The ground state's angular momentum in a quantum ring in a uniform field

The Hamiltonian H = (−i∇ − A)² acts on the continuum ring 2/3 < r < 1, with ψ = 0 at r = 2/3 and ψ = 0 at r = 1. The field is B = 4, in the hole too, so A_φ = 2r. Which angular factor e^(imφ) has the lowest level E, and what is E?

Bounds are rounded outwards (lower ones down, upper ones up). Gaps come from the printed numbers.

The enclosed flux is Φ = 2r² quanta, and sector m has the potential (m − Φ)²/r². Since 8/9 ≤ Φ ≤ 2, any m < 0 or m > 2 has a higher potential everywhere than the nearer of those two, and can't be lowest. Put r = 2/3 + (1/3)x and call the radial function f(x). For f > 0 obeying the boundary conditions, a sector's lowest level lies within the range of Hf/f (Barta). When its numerator and denominator are expanded in x^j(1 − x)^(n − j), with n the larger degree, Hf/f is a weighted mean of the ratios of their coefficients. Numerical solutions suggest separating the sectors at 88.9.

m = 1: Hf = [−(324 + 324x + 81x²)f″ − (162 + 81x)f′ + (1 − 16x + 60x² + 32x³ + 4x⁴)f]/(36 + 36x + 9x²).
  f = x(1 − x)(236 + 177x − 190x² − 107x³ + 70x⁴ + 16x⁵ − 10x⁶), f′ = 236 − 118x − 1101x² + 332x³ + 885x⁴ − 324x⁵ − 182x⁶ + 80x⁷,
  Hf/f = (751916 + 1336303x + 95135x² − 767916x³ − 219280x⁴ + 130150x⁵ + 51590x⁶ + 2932x⁷ + 192x⁸ − 256x⁹ − 40x¹⁰)/(8496 + 14868x + 1656x² − 9099x³ − 3042x⁴ + 2133x⁵ + 846x⁶ − 216x⁷ − 90x⁸).
The ratios are 751916/8496 ≈ 88.50, 8855463/99828 ≈ 88.71, 45958082/517788 ≈ 88.76, 138329992/1558917 ≈ 88.73, 267220900/3012705 ≈ 88.70, 345872804/3899898 ≈ 88.69, 303472068/3420864 ≈ 88.71, 178055064/2006361 ≈ 88.75, 66811500/752895 ≈ 88.74, 14481909/163296 ≈ 88.69, 1380726/15552 ≈ 88.78, all below 88.9.

m = 0: Hf = [−(162 + 81x)f″ − 81f′ + (32 + 48x + 24x² + 4x³)f]/(18 + 9x).
  f = x(1 − x)(52 + 39x − 46x² − 16x³ + 13x⁴), f′ = 52 − 26x − 255x² + 120x³ + 145x⁴ − 78x⁵,
  Hf/f = (88496 + 94221x − 40715x² − 39484x³ − 1300x⁴ + 56x⁵ + 248x⁶ + 52x⁷)/(936 + 1170x − 477x² − 702x³ + 90x⁴ + 117x⁵).
The ratios are 88496/936 ≈ 94.55, 713693/7722 ≈ 92.42, 2383027/26199 ≈ 90.96, 4267616/47223 ≈ 90.37, 4415394/48672 ≈ 90.72, 2623833/28611 ≈ 91.71, 819747/8883 ≈ 92.28, 101574/1134 ≈ 89.57, all above 88.9.

m = 2: Hf = [−(324 + 324x + 81x²)f″ − (162 + 81x)f′ + (100 − 160x + 24x² + 32x³ + 4x⁴)f]/(36 + 36x + 9x²).
  f = x(1 − x)(124 + 93x − 95x² − 56x³ + 27x⁴ + 16x⁵ − 7x⁶), f′ = 124 − 62x − 564x² + 156x³ + 415x⁴ − 66x⁵ − 161x⁶ + 56x⁷,
  Hf/f = (397960 + 690272x + 101716x² − 409774x³ − 150201x⁴ + 74349x⁵ + 31504x⁶ + 2144x⁷ + 452x⁸ − 160x⁹ − 28x¹⁰)/(4464 + 7812x + 1044x² − 4599x³ − 1899x⁴ + 1044x⁵ + 567x⁶ − 108x⁷ − 63x⁸).
The ratios are 397960/4464 ≈ 89.15, 4669872/52452 ≈ 89.03, 24222364/272232 ≈ 88.98, 73008946/820665 ≈ 88.96, 141383877/1588788 ≈ 88.99, 183524177/2060775 ≈ 89.06, 161474136/1811169 ≈ 89.15, 94959684/1064007 ≈ 89.25, 35687169/399735 ≈ 89.28, 7741089/86751 ≈ 89.23, 738234/8262 ≈ 89.35, all above 88.9.

So the ground state has m = 1. Polynomials fitted to flatten Hf/f about the numerical energies, checked exactly, for it and for m = 2, which lies about 0.389 higher:
degree | E ≥ | E ≤ | m = 2 level ≥ | ≤ | E's gap/splitting | seconds
4 | 84 | 121 | 85 | 120 | 95 | 0.01
6 | 87.9 | 89.6 | 88.4 | 89.9 | 4.4 | 0.02
8 | 88.702 | 88.730 | 89.092 | 89.117 | 0.072 | 0.03
11 | 88.715807 | 88.715833 | 89.104617 | 89.104651 | 6.7e-5 | 0.04
15 | 88.71582034910 | 88.71582034947 | 89.10463417455 | 89.10463417522 | 9.5e-10 | 0.06

The candidate sectors' lowest levels are about 91.252 (m = 0), 88.716 (m = 1) and 89.105 (m = 2). The commutator bound H ≥ B gives only 4.

The lowest sector as B is scaled:
factor | m | lower | upper
0.3 | 0 | 88.7119 | 88.7120
0.55 | 1 | 88.5684 | 88.5685
0.85 | 1 | 88.5411 | 88.5412
1 | 1 | 88.7158 | 88.7159
1.1 | 2 | 88.8912 | 88.8913
So E is lower at factor 0.55 than at 0.3, although the field is stronger.